Size consistency of a 2-RDM bound: the π electrons of the radical [CH2]C(C)=O, far from the π electrons of the singlet C=CO[N] with its O–N bond stretched to 1.70 Å

A. The radical C₃H₅O (SMILES [CH2]C(C)=O, with its heavy atoms numbered from the left). Bond lengths in Å: C2–O 1.23. We keep 3 electrons in 3 localized ROHF/6-31G orbitals of the doublet, and freeze the other 28. Filled in the mean field: 1 = π(C2–O). Half filled: 2 = p(C1). Empty: 3 = π*(C2–O).

B. The singlet C₂H₃NO (SMILES C=CO[N], with its heavy atoms numbered from the left), with its O–N bond stretched from 1.26 to 1.70 Å. Bond lengths in Å: C1–C2 1.33. We keep 4 electrons in 4 atom-centred combinations of RHF/cc-pVDZ orbitals, and freeze the other 26. They are 4 = p(C1), 5 = p(C2), 6 = p(O), 7 = p(N).

H = Σ h_pq E_pq + ½ Σ (pq|rs)(E_pq E_rs − δ_qr E_ps), where E_pq = a_p†a_q + b_p†b_q, and a and b annihilate up and down electrons. Our bounds are for this finite model, defined by these rounded integrals, with h_pq = h_qp, (pq|rs) = (qp|rs) = (rs|pq) and all others zero. All energies are in millihartree.
h11 = −1337, h22 = −949, h33 = −870, h44 = −1127, h55 = −1358, h66 = −1770, h77 = −909, h12 = 28, h13 = 34, h23 = −112, h45 = −137, h46 = 7, h47 = −3, h56 = −113, h57 = −1, h67 = −48
(11|11) = 545, (11|22) = 296, (11|33) = 487, (22|22) = 490, (22|33) = 344, (33|33) = 525, (44|44) = 596, (44|55) = 337, (44|66) = 211, (44|77) = 167, (55|55) = 628, (55|66) = 335, (55|77) = 187, (66|66) = 794, (66|77) = 291, (77|77) = 730
(12|12) = 48, (13|13) = 134, (23|23) = 63, (45|45) = 7, (56|56) = 4, (67|67) = 2
(11|12) = −74, (11|13) = −61, (11|23) = 86, (22|12) = 46, (22|13) = 6, (22|23) = −74, (33|12) = −19, (33|13) = 35, (33|23) = 54, (44|45) = −11, (44|46) = 6, (44|47) = 1, (44|56) = −5, (44|57) = −1, (44|67) = 1, (55|45) = −13, (55|56) = −5, (55|67) = −1, (66|45) = −7, (66|46) = 6, (66|47) = −1, (66|56) = −6, (66|57) = 2, (66|67) = −11, (77|46) = 1, (77|47) = 1, (77|57) = 2, (77|67) = −10
(12|13) = 60, (12|23) = −40, (13|23) = −20, (45|46) = −1

A and B are so far apart that they don't interact, but we treat them as one system, with one electron added, so N = 8. Does the error of a lower bound add over the two, and how cheaply can we bound the energy E of the lowest singlet to within 0.7, using no density matrix that covers a whole molecule? The variational 2-RDM (two-electron reduced density matrix) lower bound, or bootstrap, is a semidefinite program. Its unknowns are the one- and two-body moments (expectation values), and it minimizes ⟨H⟩ under conditions that the true state meets. The moments that it finds, the minimizer, need not be those of any state. They can be taken real, and averaged over spin rotations, the changes of orbitals' signs that leave H unchanged and a common phase of A's orbitals. We start with the sum rules ⟨N⟩ = 8, ⟨E_pq N⟩ = 8⟨E_pq⟩ and ⟨S²⟩ = 0, and with ⟨O†O⟩ ≥ 0 for every O that removes two electrons (the P condition), adds two (Q) or moves one (G). At each step we try further conditions, going on to larger ones, up to a limit, if none gains much. We shortlist them by their results, and from that list keep the cheapest that meets the target, or else the cheapest that gains at least half as much as the best.

For orbital 1, say, α1 = a1†a1, β1 = b1†b1, α1′ = 1 − α1, n1 = E11, m1 = 2 − n1, q1 = n1 − 1, S1 is its spin, and z1, s1 and d1 project on zero, single and double occupation. A configuration lists the number of electrons in each orbital. The upper bound comes from a trial state, here the lowest singlet eigenvector, at −6623.69. Its main configurations, with their weights rounded down, are 2101121 54.0%, 2102021 17.7%, 2100221 8.5%, 2101211 6.9%, 2102111 5.6%, 0121121 1.2%. Numbers are computed in floating point unless they are called proved. Proved bounds are rounded outwards. Unproved energies and gains can be off by 1 in their last digit, as we round them so that they add up. Working uses the printed numbers, an expectation value given without working uses the unrounded moments, and a 0 may be a small number rounded.

The best way to share the electrons is A with 3 electrons and spin ½, at −2566.59, and B with 5 electrons and spin ½, at −4057.10. On each alone, P, Q and G leave gaps of 1.09 and 0.33, which add up to 1.42. H has no terms that link A and B, so equally good minimizers can differ in the moments that do, and a difference or violation there may cost no energy.

Step 1. P, Q and G give −6656.26, which leaves a gap of 32.57. We show a few of the moments, rounded, in units of 10⁻³. We mostly pick ones that differ a lot from the trial state's, or that a test below depends on.
moment | meaning | trial state | minimizer
q2 | excess electrons in p(C1) of A | 14 | 309
q7 | excess electrons in p(N) of B | 5 | −234
s2 | p(C1) of A singly occupied | 986 | 677
m1n3 | holes in π(C2–O) of A times electrons in π*(C2–O) of A | 121 | 172
q2n3 | excess electrons in p(C1) of A times electrons in π*(C2–O) of A | 6 | −71
E32 | an electron from p(C1) of A to π*(C2–O) of A | 34 | 178
E76 | an electron from p(O) of B to p(N) of B | 110 | 235
Against the trial state, the minimizer changes the terms of H that move no electrons by +9.0. Among the others, it saves most on moving an electron from p(C1) of A to π*(C2–O) of A (−30.6), then an electron from p(O) of B to p(N) of B (−14.2), then a pair from p(C1) of A to π*(C2–O) of A (−10.2).

From the trial state to the minimizer, A's mean number of electrons goes 3.0000 → 3.3510, its variance 0.0000 → 0.0476 and its squared spin 0.7500 → 0.4613. A's energy changes by −6.0843, and B's by −26.4808.

At each step we separately build a bound on each molecule's own energy, and may reserve a numbered test for one of them, even if other kinds of test promise more. To find the other numbered tests, we scan thousands of simple inequalities at the minimizer, and pick a few that it breaks, favouring short ones with a large estimated gain.

(1) X = q2 + n3 − m1, the electrons in molecule A less 3, takes integer values, so X² ≥ X.
⟨X⟩ = ⟨q2 + n3 − m1⟩ = 309 + 148 − 106 = 351
⟨X²⟩ = ⟨1 + m1 + n3 + 2 z1 − s2 + 2 d3 − 2 m1q2 − 2 m1n3 + 2 q2n3⟩ = 1000 + 106 + 148 + 2(38) − 677 + 2(49) − 2(48) − 2(172) + 2(−71) = 169
⟨½X(X − 1)⟩ = ½(169) − ½(351) = −91, which is impossible. The trial state gives 0.

(2) An odd number of electrons in molecule A leaves a net spin. With Y = m1 − q2 − n3 and T = S1 + S2 + S3, Y + 2Tz is odd, so its square is at least 1, and averaging over rotations gives 3Y² + 4T² ≥ 3.
⟨Y²⟩ = ⟨1 + m1 + n3 + 2 z1 − s2 + 2 d3 − 2 m1q2 − 2 m1n3 + 2 q2n3⟩ = 1000 + 106 + 148 + 2(38) − 677 + 2(49) − 2(48) − 2(172) + 2(−71) = 169
⟨T²⟩ = ⟨¾ s1 + ¾ s2 + ¾ s3 + 2 S1·S2 + 2 S1·S3 + 2 S2·S3⟩ = ¾(29) + ¾(677) + ¾(50) + 2(−4) + 2(3) + 2(−52) = 461
⟨3Y² + 4T² − 3⟩ = 3(169) + 4(461) − 3000 = −649, which is impossible. The trial state gives 0.

(3) Let F be the part of H on molecule A.
Diagonalizing it for each number of electrons and spin that can occur there, and rounding down to eighths, shows that F is at least: (0, 0) 0, (1, ½) −1343, (2, 0) −2190.625, (2, 1) −2079.625, (3, ½) −2566.625, (3, 3/2) −2274, (4, 0) −2499.5, (4, 1) −2285.125, (5, ½) −1862, (6, 0) −734.
With X = n1 + n2 + n3 − 3, it follows that F ≥ L = −2566.625 + 67 X. This is a subsystem constraint.
As plain numbers, the minimizer has ⟨F⟩ = −2572.68 and ⟨X⟩ = 0.351, so ⟨F − L⟩ = −2572.68 + 2566.625 − 67(0.351) ≈ −29.57, which is impossible. The trial state gives 0.03.

Erdahl's T1 condition is ⟨O†O + OO†⟩ ≥ 0 for any sum O of products of three annihilators. The three-body terms cancel. T2 is like T1, but for products of a creator followed by two annihilators. Braces limit O to some orbitals. Three sets in braces give the orbitals for each of O's three factors. Doublet or quartet limits O to that spin. We can ask that a few orbitals have a positive reduced density matrix, with only the electron numbers and spins that the other orbitals can complete. Its higher moments are new unknowns, shared with any other condition on those orbitals. The Brillouin conditions are ⟨[H, E_pq]⟩ = 0, which holds in any eigenstate.
A condition's cost is its number of Lagrange multipliers: one for an equation or inequality, and r(r + 1)/2 for each spin block with r rows, which makes 3724 for P, Q and G. Its least eigenvalue is that of its matrix at the current minimizer, in the moments' units, with a row for each distinct product of operators. Its gain is the rise in the bound when we add it and solve again. A density matrix has a row for each allowed state. Higher moments are chosen to make the least eigenvalue as large as possible, even where kept conditions share them.
We usually include T1 or T2 on one whole molecule, drawn at random. To search for good orbitals for another condition, we estimate the gains of many choices, solve with up to three of the most promising, and list the best. Other candidates may just take the orbitals of a numbered test. In all we solve with 18 conditions, and list 11.
condition | cost | least eigenvalue | gain
(3) alone | 1 | – | 27.22
(1) alone | 1 | – | 27.45
Brillouin conditions | 21 | – | 0.00
(1) for every choice of orbitals | 35 | – | 27.45
(2) for every choice of orbitals | 35 | – | 11.55
quartet T2 on {2,3,7} | 45 | −27 | 3.39
quartet T2 on {3,5,6,7}†{1,3}{2,3} | 78 | −33 | 7.02
density matrix of {2,3,7} | 105 | −2.4 | 9.73
T1 on {1,2,3,5} | 220 | −43 | 29.22
T2 on {1,2,3} | 423 | −17 | 2.81
T2 on {3,5,6,7}†{1,2}{2,3} | 484 | −33 | 7.77
Nothing comes from the Brillouin conditions, since P, Q and G are the same in any orbitals, so that no rotation of the minimizer can lower its energy. We keep (1) alone, and the gap falls to 5.12.

Step 2. The unit is now 10⁻⁴.
moment | meaning | trial state | minimizer
d3 | π*(C2–O) of A doubly occupied | 219 | 303
q2 | excess electrons in p(C1) of A | 136 | 842
s2 | p(C1) of A singly occupied | 9859 | 9089
S2·S3 | spin correlation of p(C1) of A and π*(C2–O) of A | −143 | −281
E32 | an electron from p(C1) of A to π*(C2–O) of A | 338 | 690

A's mean number of electrons goes 3.0000 → 3.0772, its variance 0.0000 → 0.0712 and its squared spin 0.7500 → 0.6481. A's energy changes by −0.72, and B's by −4.40.

(4) The spin of π*(C2–O) of A can't pair fully with p(C1) of A and p(O) of B at once. They have spin j ≤ 1, and its product with a spin ½ is at least −(j + 1)/2. So S3·(S2 + S6) ≥ −s3.
⟨s3 + S2·S3 + S3·S6⟩ = 214 + (−281) + 9 = −58, which is impossible. The trial state gives 128.

(5) The spin of p(C1) of A can couple to π*(C2–O) of A only while that holds one electron, and S2·S3 is −¾ in a singlet and ¼ in a triplet. So S2·S3 ≥ −¾ s3.
⟨¾ s3 + S2·S3⟩ = ¾(214) + (−281) = −120.5, which is impossible. The trial state gives 61. Mixing in 120.5/181.5 ≈ 66% of the trial state would repair it, so alone it can close at most that much of the gap.

We solve with 15 conditions, and list 10.
condition | cost | least eigenvalue | gain
(5) alone | 1 | – | 0.80
quartet T2 on {1,2,3} | 45 | −108 | 2.08
density matrix of {2,3,7} | 105 | −6.5 | 1.33
(4) for every choice of orbitals | 105 | – | 0.18
density matrix of {2,3,6} | 105 | −6.5 | 1.20
T1 on {1,2,3,7} | 220 | −167 | 4.17
T1 on {1,2,3,5} | 220 | −167 | 4.17
quartet T2 on {1,2,3,6} | 300 | −108 | 2.09
T2 on {1,2,3}†{1,3}{1,2,3} | 345 | −130 | 3.75
T2 on {4,5,6,7} | 2380 | −89 | 2.58
We keep T1 on {1,2,3,7}, and the gap falls to 0.95.

Step 3.
moment | meaning | trial state | minimizer
S2·S4 | spin correlation of p(C1) of A and p(C1) of B | −84 | −250
S4·S7 | spin correlation of p(C1) of B and p(N) of B | 66 | 226
S5·S6 | spin correlation of p(C2) of B and p(O) of B | −452 | −493
E76 | an electron from p(O) of B to p(N) of B | 1104 | 1265
E76E57 | electrons from p(O) of B to p(N) of B and from p(N) of B to p(C2) of B | −1999 | −2276

A's mean number of electrons goes 3.0000 → 3.0191, its variance 0.0000 → 0.0187 and its squared spin 0.7500 → 0.7357. A's energy changes by +1.002, and B's by −1.956.

(6) This tests the amplitude for moving an electron from p(O) of B to p(C1) of B with the T2 operators u = b6†a4a5, v = b6†a5a6 and w = b7†a4a7, writing (u,v) for ⟨u†v + vu†⟩.
(u,u) = ⟨α4α5β6′ + α4′α5′β6⟩ = ⟨¼ − ¼ q4 − ¼ q5 + ¼ q4q5 + ¼ q4m6 + ¼ q5m6 + ⅓ S4·S5 + ⅓ S4·S6 + ⅓ S5·S6⟩ = 6
(v,v) = ⟨α5α6β6′ + α5′α6′β6⟩ = ⟨½ m6 − z6 + ⅔ S5·S6⟩ = 433
(w,w) = ⟨α4α7β7′ + α4′α7′β7⟩ = ⟨½ s7 + ⅔ S4·S7⟩ = 5017
(u,v) = ⟨a4†a6 − a4†a6α5 − a4†a6β6′⟩ = ⟨⅓ E46 − ½ E46m6 − ⅙ E46q5 + ⅙ E56E45⟩ = 63
(u,w) = ⟨−a5†b7†b6a7⟩ = ⟨−⅙ E56 − ⅙ E56q7 − ⅓ E76E57⟩ = 140
(v,w) = 0
For O = 20u − 3v − w, (O,O) = 400(6) + 9(433) + 5017 − 120(63) − 40(140) + 6(0) = −1846, which is impossible. The trial state gives 3932. So alone it can close at most 1846/5778 ≈ 32% of the gap.

We solve with 16 conditions, and list 8.
condition | cost | least eigenvalue | gain
(6) alone | 1 | – | 0.02
(6) with any coefficients | 6 | −7.4 | 0.08
T1 on {4,5,6} | 37 | −7.8 | 0.17
density matrix of {5,6,7} | 105 | −0.98 | 0.37
quartet T2 on {5,6,7}†{4,6,7}{5,6,7} | 171 | −16 | 0.33
T1 on {4,5,6,7} | 220 | −59 | 0.72
quartet T2 on {4,5,6,7} | 300 | −19 | 0.50
T2 on {5,6,7}†{4,7}{5,6} | 378 | −19 | 0.20
We keep the density matrix of {5,6,7}, and the gap falls to 0.58.

In place of our additions, the density matrices of {1,2,3} and {4,5,6,7} would treat each molecule exactly, cost 1007 and leave 0.00. Since H conserves A's number of electrons, we could also fix it with further sum rules, and take the least of the bounds for all possible numbers. For those nearest the trial state's, P, Q and G alone then give −5765.24 for 2, −6625.66 for 3 and −6589.11 for 4.

T2′ extends T2 by letting each of its two squares add its own single annihilators, on any of the same orbitals, to O.
Our three additions cost 326, and meet the target. Leaving out each addition in turn would lose 1.15, 3.92 and 0.37. For comparison, P, Q and G would leave 0.29 with all of T1 at a cost of 6958, or 9.71 with all of T2′ at a cost of 74781.

For the conditions that we kept, the Lagrange multipliers write H as a constant plus terms with nonnegative expectation values (a sum-of-squares certificate, too long to print). Rounding them and the trial state, checking in exact arithmetic and rounding the result outwards proves −6624.27 ≤ E ≤ −6623.69.
Evaluating the certificate in the trial state shows where the remaining gap is, rounded so as to add up: 0.13 in P, 0.04 in Q, 0.37 in G and 0.04 in the density matrix of {5,6,7}. The other conditions have under 0.01 each.